Casimir inequalities for a spin-½ Heisenberg strip with four sites, one square and four heptagons per cell

Each cell n ∈ ℤ has spins aₙ, bₙ, cₙ and dₙ of length ½ (ħ = 1), and

H = Σₙ [−2 (aₙ·dₙ + cₙ·bₙ₊₁ + aₙ·aₙ₊₁ + bₙ·bₙ₊₁ + bₙ·aₙ₊₁) + dₙ·cₙ₊₁].

Bound the ground-state energy per cell, e, in exact rationals by adding angular momenta.

Bounds and percentage ranges are rounded outwards (lower ends down, upper ends up). The gap and percentages come from the printed bounds.

Averaged over n, let x = ⟨aₙ·dₙ + cₙ·bₙ₊₁⟩/2, y = ⟨aₙ·aₙ₊₁ + bₙ·bₙ₊₁⟩/2, z = ⟨bₙ·aₙ₊₁⟩ and u = ⟨dₙ·cₙ₊₁⟩, so that e = −4x − 4y − 2z + u. A block here is two groups of spins, with one coupling inside each and one between them. The pairs in a group of total length A add up to [A(A + 1) − Σs(s + 1)]/2, and groups of lengths A ≥ B have a scalar product in [−B(A + 1), AB]. A block's lowest level, averaged over its images under the lattice's symmetries, is a linear inequality on the means, and a linear program combines these.

Single bonds give x ≤ 1/4, y ≤ 1/4, z ≤ 1/4 and u ≥ −3/4, so e ≥ −1 − 1 − 1/2 − 3/4 = −13/4 = −3.25. Such blocks of three, four, five or six gain nothing in x, y, z and u alone.

Bring in the uncoupled p = ⟨bₙ·cₙ + dₙ·aₙ₊₁⟩/2, q = ⟨bₙ·dₙ + cₙ·aₙ₊₁⟩/2 and r = ⟨bₙ·cₙ₊₁ + dₙ·aₙ₊₂⟩/2, which must cancel in the end:
- With d₁ + a₂ of length 0 or 1, −2 a₁·(d₁ + a₂) + d₁·a₂ is at least 0 − 3/4 = −3/4 or −1 + 1/4 = −3/4, so −2x − 2y + p ≥ −3/4.
- With b₁ + c₂ of length 0 or 1, −2 b₂·(b₁ + c₂) + b₁·c₂ is at least 0 − 3/4 = −3/4 or −1 + 1/4 = −3/4, so −2y − 2p + r ≥ −3/4.
- With c₁ + a₂ of length 0 or 1, −2 b₁·(c₁ + a₂) + c₁·a₂ is at least 0 − 3/4 = −3/4 or −1 + 1/4 = −3/4, so −2z − 2p + q ≥ −3/4.
- With d₁ + c₂ of length 0 or 1, −2 b₁·(d₁ + c₂) + d₁·c₂ is at least 0 − 3/4 = −3/4 or −1 + 1/4 = −3/4, so u − 2q − 2r ≥ −3/4.
Then e = −(4/5)x + (8/5)(−2x − 2y + p) + (2/5)(−2y − 2p + r) − (6/5)z + (2/5)(−2z − 2p + q) + (4/5)u + (1/5)(u − 2q − 2r) ≥ −1/5 − 6/5 − 3/10 − 3/10 − 3/10 − 3/5 − 3/20 = −61/20 = −3.05. An optimal point is x = 1/4, y = 1/5, z = 1/4, u = −3/4, p = 3/20, q = 1/20, r = −1/20.

Bring in the uncoupled t = ⟨bₙ·dₙ₊₁ + cₙ·aₙ₊₂⟩/2, which must cancel in the end:
- With b₁ + d₂ of length 0 or 1, −2 a₂·(b₁ + d₂) + b₁·d₂ is at least 0 − 3/4 = −3/4 or −1 + 1/4 = −3/4, so −2x − 2z + t ≥ −3/4.
- With b₂ + d₂ of length 0 or 1, −2 b₁·(b₂ + d₂) + b₂·d₂ is at least 0 − 3/4 = −3/4 or −1 + 1/4 = −3/4, so −2y + q − 2t ≥ −3/4.
Then e = (−2x − 2y + p) + (−2x − 2z + t) + (1/2)(−2y − 2p + r) + (1/2)(−2y + q − 2t) + (3/4)u + (1/4)(u − 2q − 2r) ≥ −3/4 − 3/4 − 3/8 − 3/8 − 9/16 − 3/16 = −3. An optimal point is x = 3/16, y = 1/4, z = 1/4, u = −3/4, p = 1/8, q = 0, r = 0, t = 1/8.

All two-group blocks of up to six among nine consecutive spins (ordered a₁, b₁, c₁, d₁, a₂, …), with 20 unknowns, stay at −3. The uncoupled p, q, r and t were picked with hindsight, by trying subsets of the means in this program's certificate.

From above, take products of blocks in which two groups at full length are coupled to their least total spin. The projection theorem gives the moments, and a bond between blocks has their product. Periods of 1 and 2 cells were searched.
- Single spins, repeated every cell: point a₁, b₁, c₁, d₁ up. Then x = 1/4, y = 1/4, z = 1/4 and u = 1/4, so e ≤ −9/4 = −2.25.
- Pairs: nothing lower was found.
- Up to five spins: nothing lower was found.

Numerically, locally translation-invariant density matrices on 11 spins certify e ≥ −2.721 (0.8 s for the best cluster tried), and a matrix-product state of bond dimension 32 certifies e ≤ −2.611 (3 s). The gap between the rational bounds −3 and −9/4 is 0.750, about 29% of |e| ≈ 2.611. By the numerical bounds, the rational lower bound's own error is 37 to 52% of that gap.

The matrix-product state has x = 0.1833, y = 0.2213, z = 0.2314, u = −0.5304, p = 0.1100, q = 0.0597, r = 0.0232 and t = 0.1221 (uncertified). Its excess over −3, which includes its own error, is the sum of each inequality's slack times its multiplier:

inequality | slack | multiplier | product
−2x − 2y + p ≥ −3/4 | 0.0508 | 1 | 0.0508
−2x − 2z + t ≥ −3/4 | 0.0427 | 1 | 0.0427
−2y − 2p + r ≥ −3/4 | 0.1106 | 1/2 | 0.0553
−2y + q − 2t ≥ −3/4 | 0.1229 | 1/2 | 0.0615
u ≥ −3/4 | 0.2196 | 3/4 | 0.1647
u − 2q − 2r ≥ −3/4 | 0.0538 | 1/4 | 0.0135

These products, from the rounded means, add up to 0.3885.